Free energy of the spin-1 Ising antiferromagnet in a field on the bilayer honeycomb lattice

The infinite bilayer honeycomb lattice has sites A, B, C and D in each cell (x,y). The bonds are A–B, A–C, A–C(−1,0), A–C(0,−1), B–D, B–D(−1,0), B–D(0,−1), C–D and their translates, where a bare letter means cell 0. Each site has a spin σ = +1, 0 or −1. The Boltzmann weight has a factor (2/3)^(σᵢσⱼ) for each bond and (5/3)^σᵢ for each site. Z sums these weights on a box of N sites with free boundaries. Bound p = lim (ln Z)/N, which is −βf per site.

Bounds are rounded outwards (lower ones down, upper ones up). Gaps and percentages come from the printed numbers.

Give the states +, 0, − independent probabilities (20/33, 3/11, 4/33) on A and D; (9/37, 12/37, 16/37) on B and C. By Gibbs–Bogoliubov, p is at least any state's entropy plus its mean log weight, here 0.9926 − 0.1835 ln(2/3) + 0.1478 ln(5/3), so p ≥ 1.1425.

Order the sites by y, then x, then letter, and write the weight as a product of one factor W per site, which depends on that site and on a few earlier ones, its shield. Summing over the last site turns its W into a number R(shield), and so on backwards, so each site multiplies Z by between min R and max R. Moving a positive factor from some sites in one W to their translates in another leaves p unchanged, and can make R more even. Each site is numbered 0, and its shield 1, 2, … is the first k of its list, but always includes those before the semicolon, with which it interacts.
A: C(−1,0), C(0,−1); D(−1,0), D(0,−1), C(1,−1), D(1,−1)
B: A, D(−1,0), D(0,−1); D(1,−1), C(1,−1), D(2,−1)
C: A; B, C(1,−1), D(1,−1), C(−1,0), C(2,−1)
D: C, B; D(1,−1), C(1,−1), D(−1,0), D(2,−1)

With nothing moved, only the sites that interact with site 0 matter.
A: W = (2/3)^(σ₀σ₁ + σ₀σ₂) · (5/3)^σ₀, so R(++) = 20/27 + 1 + 27/20 = 1669/540, R(+0) = R(0+) = 10/9 + 1 + 9/10 = 271/90, R(+−) = R(00) = R(−+) = 5/3 + 1 + 3/5 = 49/15, R(0−) = R(−0) = 5/2 + 1 + 2/5 = 39/10, R(−−) = 15/4 + 1 + 4/15 = 301/60.
B: W = (2/3)^(σ₀σ₁ + σ₀σ₂ + σ₀σ₃) · (5/3)^σ₀. The 27 sums run from R(++−) = 1.111 + 1 + 0.900 = 3.011 to R(−−−) = 5.625 + 1 + 0.178 = 6.803.
C: W = (2/3)^(σ₀σ₁) · (5/3)^σ₀, so R(+) = 10/9 + 1 + 9/10 = 271/90, R(0) = 5/3 + 1 + 3/5 = 49/15, R(−) = 5/2 + 1 + 2/5 = 39/10.
D: W = (2/3)^(σ₀σ₁ + σ₀σ₂) · (5/3)^σ₀, so R(++) = 20/27 + 1 + 27/20 = 1669/540, R(+0) = R(0+) = 10/9 + 1 + 9/10 = 271/90, R(+−) = R(00) = R(−+) = 5/3 + 1 + 3/5 = 49/15, R(0−) = R(−0) = 5/2 + 1 + 2/5 = 39/10, R(−−) = 15/4 + 1 + 4/15 = 301/60.
Hence, rounding outwards, 271/90 × 3.011 × 271/90 × 271/90 ≤ e^(4p) ≤ 301/60 × 6.803 × 39/10 × 301/60, and 1.102 ≤ p ≤ 1.626.

At k = 1, move factors from 1 of A to 0 of C; 2 of A to 0 of C; 1 of B to 0 of A; 2 of B to 0 of D; 3 of B to 0 of D; 2 of D to 0 of B and 1 of D to 0 of C.
A: W = (2/3)^(σ₀σ₁ + σ₀σ₂) · (5/3)^σ₀ · (10/9)^(σ₁ + σ₂) · (10/11)^σ₀, so R(++) = 0.831 + 1.235 + 1.833 = 3.899, R(+0) = R(0+) = 1.122 + 1.111 + 1.100 = 3.333, R(+−) = R(00) = R(−+) = 1.515 + 1 + 0.660 = 3.175, R(0−) = R(−0) = 2.045 + 0.900 + 0.396 = 3.341, R(−−) = 2.761 + 0.810 + 0.238 = 3.809.
B: W = (2/3)^(σ₀σ₁ + σ₀σ₂ + σ₀σ₃) · (5/3)^σ₀ · (11/10)^(σ₁ + σ₂ + σ₃) · (12/13)^σ₀. The 27 sums run from R(+0−) = 1.538 + 1 + 0.650 = 3.188 to R(+++) = 0.607 + 1.331 + 2.920 = 4.858.
C: W = (2/3)^(σ₀σ₁) · (5/3)^σ₀ · (9/10)^(2σ₀) · (12/13)^σ₀, so R(+) = 0.83077 + 1 + 1.20370 ≈ 3.034, R(0) = 1.2462 + 1 + 0.8025 ≈ 3.049, R(−) = 1.869 + 1 + 0.535 = 3.404.
D: W = (2/3)^(σ₀σ₁ + σ₀σ₂) · (5/3)^σ₀ · (10/11)^(2σ₀) · (13/12)^(σ₁ + σ₂), so R(++) = 0.718 + 1.174 + 1.917 = 3.809, R(+0) = R(0+) = 0.995 + 1.083 + 1.180 = 3.258, R(+−) = R(00) = R(−+) = 1.377 + 1 + 0.726 = 3.103, R(0−) = R(−0) = 1.907 + 0.923 + 0.447 = 3.277, R(−−) = 2.641 + 0.852 + 0.275 = 3.768.
Hence, rounding outwards, 3.175 × 3.188 × 3.034 × 3.103 ≤ e^(4p) ≤ 3.900 × 4.858 × 3.405 × 3.810, and 1.139 ≤ p ≤ 1.377.

Next, arbitrary moved factors are optimized for each side separately, the lower one by a local search. The upper bound is then the Markov entropy decomposition, which replaces the entropy per site by that of a site given its shield. Gaps are relative to Δ = p − 1.0986, the gain over uniformly random states, which is 0.119 at the midpoint of the best bounds.
k | shield states | p ≥ | p ≤ | gap/Δ | time
1 | 48 | 1.158 | 1.297 | 117% | 0.2 s
2 | 54 | 1.171 | 1.282 | 93% | 0.2 s
3 | 108 | 1.186 | 1.247 | 51% | 0.3 s
4 | 324 | 1.207 | 1.226 | 16% | 0.6 s
5 | 972 | 1.210 | 1.224 | 12% | 2 s
6 | 2,916 | 1.2136 | 1.2207 | 6.0% | 12 s

The Bethe approximation, 1.2122, lies 1.2% of Δ below the best lower bound. At k = 4, the upper bound is 1.626 with nothing moved, 1.297 with one-site factors, 1.229 with pairs and 1.226 with triples, as with all factors.

The local distribution that attains the k = 6 upper bound has, uncertified, ⟨σᵢσⱼ⟩ = −0.218 and ⟨σᵢ⟩ = 0.139, against −0.092 and 0.148 in the product state. With the weight (5/3)^(σᵢ) changed to w^(σᵢ), the bounds on p are these.
w | product state ≥ | k = 4 ≥ | k = 4 ≤
6/5 | 1.109 | 1.174 | 1.196
4/3 | 1.116 | 1.181 | 1.203
3/2 | 1.128 | 1.193 | 1.213
5/3 | 1.142 | 1.207 | 1.226
2 | 1.175 | 1.239 | 1.256
5/2 | 1.232 | 1.290 | 1.305
4 | 1.400 | 1.4459 | 1.4533